Is there a gap in a four-state chain with the moves 11 ↔ 20 and 13 ↔ 22?

Each site of an infinite chain has the states |0⟩, |1⟩, |2⟩, |3⟩, and H = Σhᵢ, where hᵢ acts on 2 consecutive sites as P₁ + P₂ + P₃, with orthogonal projectors on
P₁: 2|11⟩ + 3|20⟩
P₂: |13⟩ − 2|22⟩
P₃: the span of |21⟩, |23⟩
Bound Δ, the infimum of the positive spectrum over all finite defects and domain walls between zero-energy states.

All bounds are rounded outwards (lower ones down, upper ones up). The percentage width comes from the printed bounds.

The moves conserve the count N(1) + 2N(2) + 3N(3). Up to period 3, the repeating patterns on which no term acts are 0, 3, 01, 03, 001, 003, 031 and 033.

Upper bounds. H maps a finite defect in such patterns only to other shapes and positions of it, and any positive level among these is at least Δ. A search of thousands of defects for low levels gave these examples:
- …000 1 333… and …000 22 333… form a closed class, which stays in place. On it 5H = [[1,−2], [−2,9]]. Here the lowest level is (5 − 2√5)/5 ≤ 0.1056.
- …000 13 000…, …000 22 000… and …000 211 000… form a closed class, which stays in place. On it 65H = [[13,−26,0], [−26,97,30], [0,30,85]]. Here the lowest level is (65 − 2√910)/65 ≤ 0.07181.
- …000 113 000…, …000 203 000…, …000 122 000… and …000 1211 000… form a closed class, which stays in place. On it 65H = [[33,30,−26,0], [30,45,0,0], [−26,0,97,30], [0,0,30,85]]. Here the lowest level is at most 0.0502175, a root of 845x⁴ − 3380x³ + 4290x² − 1820x + 81.

On 3 sites, h₁+h₂ splits the strings on which it acts into connected classes:
011 020 (and 5 more with this spectrum): [[4,6], [6,9]]/13, eigenvalues 0, 1
021 (and 11 more with this spectrum): 1
111 120 201: [[8,6,6], [6,9,0], [6,0,9]]/13, eigenvalues 0, 9/13, 17/13
113 122 203: [[33,−26,30], [−26,52,0], [30,0,45]]/65, characteristic polynomial x(65x² − 130x + 61), eigenvalues 0, (65 − 2√65)/65, (65 + 2√65)/65
130 211 220: [[13,0,−26], [0,85,30], [−26,30,97]]/65, characteristic polynomial (x − 1)(65x² − 130x + 9), eigenvalues (65 − 2√910)/65, 1, (65 + 2√910)/65
131 221 (and 1 more with this spectrum): [[1,−2], [−2,9]]/5, characteristic polynomial 5x² − 10x + 1, eigenvalues (5 − 2√5)/5, (5 + 2√5)/5
132 213 222: [[1,0,−2], [0,6,−2], [−2,−2,8]]/5, characteristic polynomial (x − 1)(25x² − 50x + 4), eigenvalues (5 − √21)/5, 1, (5 + √21)/5

Lower bounds. Let εₘ be the least nonzero level of m consecutive terms with open ends. Terms more than 1 apart commute, so their products are ≥ 0, and ‖h‖ ≤ 1. Squaring the block and adding its translates, as Knabe did, then gives Δ ≥ (mεₘ − 1)/(m − 1), which no length below makes positive. More flexibly, a semidefinite program makes Σᵢⱼhᵢhⱼ/(m − |i − j|) − γΣhᵢ/m + Y⊗1 − 1⊗Y ≥ 0 on the block, where Y acts on the excited states of m − 1 terms, within each class of strings that they connect. Over all translates Y cancels and only distant products are missing, so H² ≥ γH and Δ ≥ γ.
m | largest matrix | εₘ ≥ | in the class of | unknowns in Y | γ | seconds
2 | 3 | 0.0718 | 130 | 4 | fails (≈ −0.82) | 0.02
3 | 5 | 0.0502 | 1130 | 42 | 0.0348 | 0.2
4 | 8 | 0.0502 | 01130 | 278 | 0.0502174 | 1
5 | 13 | 0.0502 | 001130 | – | not run | 0.2

What mattered at m = 4. Each version of that inequality is limited by a worst block state (uncertified), whose products at distance 0, 1, … add up to about the best γ, in units of its energy. With Y = 0 it has 1, 26, 49, 24% of its energy on successive terms (averaged over degenerate states), whereas Y forces equal shares.
version | % of its energy in the leading parts of h | products by distance | γ
Y = 0 | P₁: 50, P₂: 34, P₃: 16 | 1.000, −1.266, ≈0, ≈0 | none
no products beyond distance 1 | P₁: 55, P₂: 30, P₃: 15 | 1.0000, −0.9964 | 0.00360
full | P₁: 50, P₂: 34, P₃: 16 | 1.0000, −0.9498, ≈0, ≈0 | 0.0502174

So 0.0502174 ≤ Δ ≤ 0.0502175, a width of under 0.001% of the upper bound.